Testing whether energies add for a cosh-type well on the line

A particle on the line has H = −d²/dx² + V with V = (1/2) cosh⁴x − 4 sech²x (ħ²/2m = 1). E₀ is its lowest energy. The ground state has no node, so work among even states. Put y = sech²x ∈ (0, 1], so that y′ = −2y tanh x, tanh²x = 1 − y and V = 1/(2y²) − 4y. Let e₁ and e₂ be the corresponding energies with V replaced by V₁ = 1/(2y²) and by V₂ = −4y. Prove or refute the claim E₀ ≥ e₁ + e₂.

Bounds are rounded outwards (lower ones down, upper ones up). Percentages and bounds on e₁ + e₂ come from the rounded numbers as printed.

Adding the two Hamiltonians counts the kinetic energy twice, so the claim is not automatic. For real W(x), integrating ‖ψ′ + Wψ‖² by parts gives H = A†A + U, with A = d/dx + W and U = V + W′ − W². As A†A ≥ 0, H ≥ inf U, and a number lies under U if the difference can be written with no negative term.

For V₁. With W = (a/y + b) tanh x, U = (1/2 − a²)/y² + (a² − 2ab + 2a)/y + 2ab − b² − a + (b² + b)y, and inf U is largest near a = 0.707 and b = 0.775. For W = (2/(3y) + 5/6) tanh x,
  W′ = 4/(3y) − 2/3 + 5y/6 and W² = 4/(9y²) + 2/(3y) − 5/12 − 25y/36
  U = 1/(18y²) + 2/(3y) − 1/4 + 55y/36
  y²(U − 37/20) = 1/18 + 2y/3 − 21y²/10 + 55y³/36 = (55/36)y(y − 189/275)² + (1/18 − 907y/16500) ≥ 0
so e₁ ≥ 37/20 = 1.85.

For V₂. With W = a tanh x, U = −a² + (a² + a − 4)y, and inf U is largest near a = 1.56. For W = (25/16) tanh x,
  W′ = 25y/16 and W² = 625/256 − 625y/256
  U = y/256 − 625/256
  U + 625/256 = y/256 ≥ 0
so e₂ ≥ −625/256 > −2.45.

For V. The state ψ = (sech x)^a has ⟨yⁿ⁺¹⟩/⟨yⁿ⟩ = 2(a + n)/(2a + 2n + 1), and kinetic energy a²/(2a + 1). So ⟨H⟩ = a²/(2a + 1) + (2a − 1)(2a − 3)/(8(a − 1)(a − 2)) − 8a/(2a + 1), which has a minimum near a = 3.10, and a = 3 gives E₀ ≤ 9/7 + 15/16 − 24/7 = −135/112 < −1.20.

So E₀ ≤ −1.20 < −0.60 ≤ e₁ + e₂, and the claim is false. Numerically (uncertified) e₁ ≈ 2.008, e₂ ≈ −2.438 and E₀ ≈ −1.309, so the sum is off by 40% of the zero-point energy (2.19).